Exactly solvable pieces for the SU(3) Heisenberg model on the pendant-spin dice lattice, J = (1, 1, 1)

SU(3) spins, each with three colours, sit on the infinite dice lattice with one extra site hanging from every site. Its 2D cell has six sites (A, B1, B2, C1, C2, D), and B1(1,0) is B1 shifted by (1,0) cells. Each cell's nine bonds form three symmetry classes:
class 1, J₁ = 1: A–B1, A–B1(1,0), A–B1(0,1), A–B2, A–B2(−1,0), A–B2(0,−1) (making a connected net)
class 2, J₂ = 1: B1–C2, B2–C1 (to the pendant sites, making dimers)
class 3, J₃ = 1: A–D (to the pendant sites, making dimers)
H = Σ J Pᵢⱼ counts each bond once, and Pᵢⱼ swaps two sites' colours. Bound the ground-state energy per site, e.

Decimal bounds are rounded outwards (lower ones down, upper ones up). Gaps and percentages come from the printed numbers.

Let pₖ be the mean of ⟨P⟩ over class k. The classes have 1, 1/3 and 1/6 bonds per site, so e = p₁ + (1/3)p₂ + (1/6)p₃. An operator inequality on a small piece, averaged over its symmetry copies, constrains p₁, p₂ and p₃ in any state. Minimizing e under such constraints gives a lower bound. A piece's sites are numbered as listed. The sum C of all swaps within a set equals Σ (column − row) over the boxes of its Young diagram, which has at most three rows, and subsets' diagrams combine by the Littlewood–Richardson rule. Diagrams are given by row lengths, in the order of the C terms.

Single bonds allow −1 ≤ p₁, p₂, p₃ ≤ 1, so e ≥ −3/2, with the optimum p = (−1, −1, −1).

Stars.
(a) On the seven-arm star {A, B1, B2, D, B1(1,0), B1(0,1), B2(−1,0), B2(0,−1)}, P₁₂+P₁₃+P₁₄+P₁₅+P₁₆+P₁₇+P₁₈ = C(1…8) − C(2…8) has minimum −2, at [4,3,1] [4,3] (C = 4, 6), [5,2,1] [5,2] (C = 7, 9) and [6,1,1] [6,1] (C = 12, 14), and next −1. Its bonds 1–2, 1–3, 1–5, 1–6, 1–7, 1–8 (class 1) and 1–4 (class 3) give 6p₁ + p₃ ≥ −2, which the last optimum's −7 violates.
By p₂ ≥ −1 and (a), e = (1/3)p₂ + (1/6)(6p₁ + p₃) ≥ −1/3 − 1/3 = −2/3, now at p = (−1/3, −1, 0).

Complete multipartite pieces.
(b) On the square {A, A(1,0), B2, B1(1,0)} (opposite corners first), P₁₃+P₁₄+P₂₃+P₂₄ = C(1…4) − C(3,4) − C(1,2) has minimum −2, at [2,1,1] [2] [1,1] (C = −2, 1, −1) and [2,2] [2] [2] (C = 0, 1, 1), up to swapping like groups of sites, and next 0, for example at [2,1,1] [1,1] [1,1] (C = −2, −1, −1). Its four bonds of class 1 give 4p₁ ≥ −2, which the last optimum's −4/3 satisfies.
They gain nothing, as p = (−1/3, −1, 0) still satisfies the one inequality kept for these pieces.

Trial states give upper bounds.
A group of n sites, antisymmetrized in n colours, has P = −1 inside. Between groups of n and m sites with s colours in common, ⟨P⟩ = s/(nm).
Colour {A, D} with 1,2, {B1, C2} with 1,3 and {B2, C1} with 1,3, and repeat in every cell. Then p₁ = 1/4, p₂ = −1 and p₃ = −1, so e ≤ −1/4 = −0.25.
Random colours have e = 1/2, and the trial state gains 3/4 on that.

Each row keeps the pieces above it, except in the last column. Gaps run from the exact fractions above to the −1/4 of the trial state, relative to that gain.
pieces added | inequalities kept for these pieces (the strongest for each left side) | e ≥ | gap | e ≥ from these and single bonds
single bonds | 6 | −1.5000 | 167% | −1.5000
stars | 8 | −0.6667 | 56% | −0.6667
complete multipartite pieces | 1 | −0.6667 | 56% | −1.0000
The last column also rests on:
  for complete multipartite pieces, e = (1/3)p₂ + (1/6)p₃ + (1/4)(4p₁) ≥ −1/3 − 1/6 − 1/2 = −1
Of the inequalities kept in all rows together, seven aren't printed above, as no bound in the table needs them.

So −0.6667 ≤ e ≤ −0.2500. The trial state leaves slack 0 in p₂ ≥ −1 and 5/2 in (a). Multiplied by 1/3 and 1/6, that is 0% and 100% of the gap of 5/12. With e ≤ −1/4, the inequalities above force −0.500 ≤ p₁ ≤ 0.250; p₂ ≤ 0.250.

With unweighted pieces alone, the bound depends on the number of colours as follows:
colours | inequalities that decide | e ≥
2 | 2p₁ + p₃ ≥ −1 (three-arm star); 2p₁ + p₂ ≥ −1 (three-arm star) | −1/2
3 | p₂ ≥ −1 (bond); 6p₁ + p₃ ≥ −2 (seven-arm star) | −2/3
4 | p₂ ≥ −1 (bond); 6p₁ + p₃ ≥ −3 (seven-arm star) | −5/6
5 | p₂ ≥ −1 (bond); 6p₁ + p₃ ≥ −4 (seven-arm star) | −1
6 | p₂ ≥ −1 (bond); 6p₁ + p₃ ≥ −5 (seven-arm star) | −7/6
8 | p₁ ≥ −1 (bond); p₂ ≥ −1 (bond); p₃ ≥ −1 (bond) | −3/2